The order of the low levels of Li₂⁴⁺ beside two charges −1/2 (square, R = 0.8 bohr)

Two electrons move in the continuum around fixed point charges: Li(1), X(1), Li(2) and X(2) go round a square of side R, where R = 0.8. In atomic units Ĥ = h₁ + h₂ + 1/r₁₂, with h = −∇²/2 − 3/r_Li(1) + (1/2)/r_X(1) − 3/r_Li(2) + (1/2)/r_X(2). Energies omit the Coulomb energy among the centres, −4·(3/2)/0.8 + (1/4)/1.1314 + 9/1.1314 ≈ 0.676. The point group is D2h, with Li(1) at (0.57, 0, 0), X(1) at (0, 0.57, 0), Li(2) at (−0.57, 0, 0) and X(2) at (0, −0.57, 0). Levels are numbered 1¹Ag, 2¹Ag, … in each sector. How much of their order can be proved?

Bounds are rounded outwards (lower ones down, upper ones up). Gaps come from the printed numbers.

The states of h below −0.6 are counted by the eigenvalues above 1 of its Birman–Schwinger kernel. Expanding that in 2024 Sturmians, with a bound on the rest, shows that eigenvalue number 31 is at most 0.973, so there are only 30: 8×ag + 5×b₃u + 5×b₁u + 5×b₂u + 2×b₂g + 2×b₁g + 2×b₃g + au. Gaussian orbitals |i⟩ approximate those, and 2×ag + b₃u + b₂g + b₁g + b₁u + b₂u more allow for correlation. Bounds on their residuals prove h ≥ Σ eᵢ|i⟩⟨i| − 0.6(1 − P), where P projects on all 37. These are the main ones used below, with their radius about the centre of |charge|, their mean inverse distance from each kind of centre (which shows where they sit) and their e:

orbital | √⟨r²⟩ | ⟨1/r_Li(1)⟩ | ⟨1/r_X(1)⟩ | e
1ag | 0.731 | 1.96 | 1.31 | −6.404
1b₃u | 0.849 | 2.03 | 1.13 | −5.184
1b₁u | 1.40 | 0.85 | 0.83 | −2.480
1b₂u | 1.49 | 0.81 | 0.93 | −2.320
2ag | 1.9 | 0.70 | 0.63 | −2.091
2b₃u | 2.3 | 0.65 | 0.53 | −1.705
3ag | 1.8 | 0.75 | 0.70 | −1.630
1b₂g | 2.1 | 0.61 | 0.56 | −1.476
1b₁g | 2.2 | 0.59 | 0.58 | −1.443

Without repulsion a configuration has its bare energy, the sum of its e. A state with an electron outside P is only known to lie above −6.404 − 0.6 = −7.004, a ceiling on every bound from these orbitals. Bazley's projection restores part of the repulsion: by Cauchy–Schwarz, 1/r₁₂ is at least the operator that is (Q r₁₂ Q)⁻¹ on a set Q of configurations and 0 elsewhere, so that replacement lowers every level. Here Q holds all 1369 products, and the true Ĥ in the same space gives upper bounds (57 s). Each gap is relative to the level's distance below the one-electron ion at −6.401.

level | leading configuration (uncertified) | its bare energy | lower | upper | gap
1¹Ag | (1ag)² 95% | −6.404 − 6.404 = −12.808 | −11.573 | −11.505 | 1.3%
1³B₃u | 1ag 1b₃u over 99% | −6.404 − 5.184 = −11.588 | −10.763 | −10.743 | 0.46%
1¹B₃u | 1ag 1b₃u 97% | −6.404 − 5.184 = −11.588 | −9.963 | −9.779 | 5.4%
2¹Ag | (1b₃u)² 92% | −5.184 − 5.184 = −10.368 | −9.112 | −8.971 | 5.5%
1³B₁u | 1ag 1b₁u 97% | −6.404 − 2.480 = −8.884 | −8.168 | −8.147 | 1.2%
1¹B₁u | 1ag 1b₁u 94% | −6.404 − 2.480 = −8.884 | −8.088 | −8.046 | 2.6%
1³B₂u | 1ag 1b₂u 97% | −6.404 − 2.320 = −8.724 | −8.039 | −8.018 | 1.3%
1¹B₂u | 1ag 1b₂u 94% | −6.404 − 2.320 = −8.724 | −7.978 | −7.940 | 2.5%
1³Ag | 1ag 2ag 97% | −6.404 − 2.091 = −8.495 | −7.938 | −7.925 | 0.85%
3¹Ag | 1ag 2ag 93% | −6.404 − 2.091 = −8.495 | −7.884 | −7.851 | 2.3%
2³B₃u | 1ag 2b₃u 96% | −6.404 − 1.705 = −8.109 | −7.619 | −7.601 | 1.5%
2¹B₃u | 1ag 2b₃u 91% | −6.404 − 1.705 = −8.109 | −7.593 | −7.558 | 3.0%
2³Ag | 1ag 3ag 91% | −6.404 − 1.630 = −8.034 | −7.450 | −7.418 | 3.1%
4¹Ag | 1ag 3ag 83% | −6.404 − 1.630 = −8.034 | −7.422 | −7.370 | 5.4%
1¹B₂g | 1ag 1b₂g 88% | −6.404 − 1.476 = −7.880 | −7.379 | −7.355 | 2.5%
1³B₂g | 1ag 1b₂g 91% | −6.404 − 1.476 = −7.880 | −7.376 | −7.353 | 2.4%
1³B₁g | 1ag 1b₁g 91% | −6.404 − 1.443 = −7.847 | −7.353 | −7.331 | 2.4%
1¹B₁g | 1ag 1b₁g 89% | −6.404 − 1.443 = −7.847 | −7.353 | −7.330 | 2.5%

The same calculation puts every other level at −7.249 or above, so exactly 10·1 + 8·3 = 34 states lie lower, counting each level's spin and spatial degeneracy. The proved order is 1¹Ag < 1³B₃u < 1¹B₃u < 2¹Ag < 1³B₁u < 1¹B₁u < 1³B₂u < 1¹B₂u < 1³Ag < 3¹Ag < 2³B₃u < 2¹B₃u < {2³Ag, 4¹Ag, 1¹B₂g, 1³B₂g, 1³B₁g, 1¹B₁g}, with chains of overlapping enclosures in braces. Within braces, 2³Ag lies below 1¹B₂g and 1³B₂g; 4¹Ag and 1¹B₂g lie below 1³B₁g and 1¹B₁g.

Separate Temple–Lehmann bounds with correlated Gaussians narrow 1¹Ag to [−11.510161, −11.510118], 1³B₃u to [−10.7446805, −10.7446453], 1¹B₃u to [−9.797025, −9.796905] and 2¹Ag to [−8.98547, −8.98526].

Where one configuration makes up at least half of both a triplet and a singlet of the same symmetry, the best of these enclosures test Hund's rule. The means are those of the pure configuration in each spin:

configuration | levels | ⟨r₁₂⟩ | ⟨1/r₁₂⟩ | singlet − triplet | lower level
1ag 1b₃u | 1³B₃u, 1¹B₃u | 1.31, 0.706 | 0.851, 1.94 | [0.9476203, 0.9477755] | triplet
1ag 1b₁u | 1³B₁u, 1¹B₁u | 1.52, 1.40 | 0.770, 0.922 | [0.059, 0.122] | triplet
1ag 1b₂u | 1³B₂u, 1¹B₂u | 1.59, 1.48 | 0.741, 0.864 | [0.040, 0.099] | triplet
1ag 2ag | 1³Ag, 3¹Ag | 1.95, 1.92 | 0.596, 0.699 | [0.041, 0.087] | triplet
1ag 2b₃u | 2³B₃u, 2¹B₃u | 2.23, 2.22 | 0.536, 0.604 | [0.008, 0.061] | triplet
1ag 3ag | 2³Ag, 4¹Ag | 1.82, 1.79 | 0.674, 0.757 | [−0.004, 0.080] | undecided
1ag 1b₂g | 1³B₂g, 1¹B₂g | 2.08, 2.07 | 0.579, 0.611 | [−0.026, 0.021] | undecided
1ag 1b₁g | 1³B₁g, 1¹B₁g | 2.12, 2.11 | 0.566, 0.594 | [−0.022, 0.023] | undecided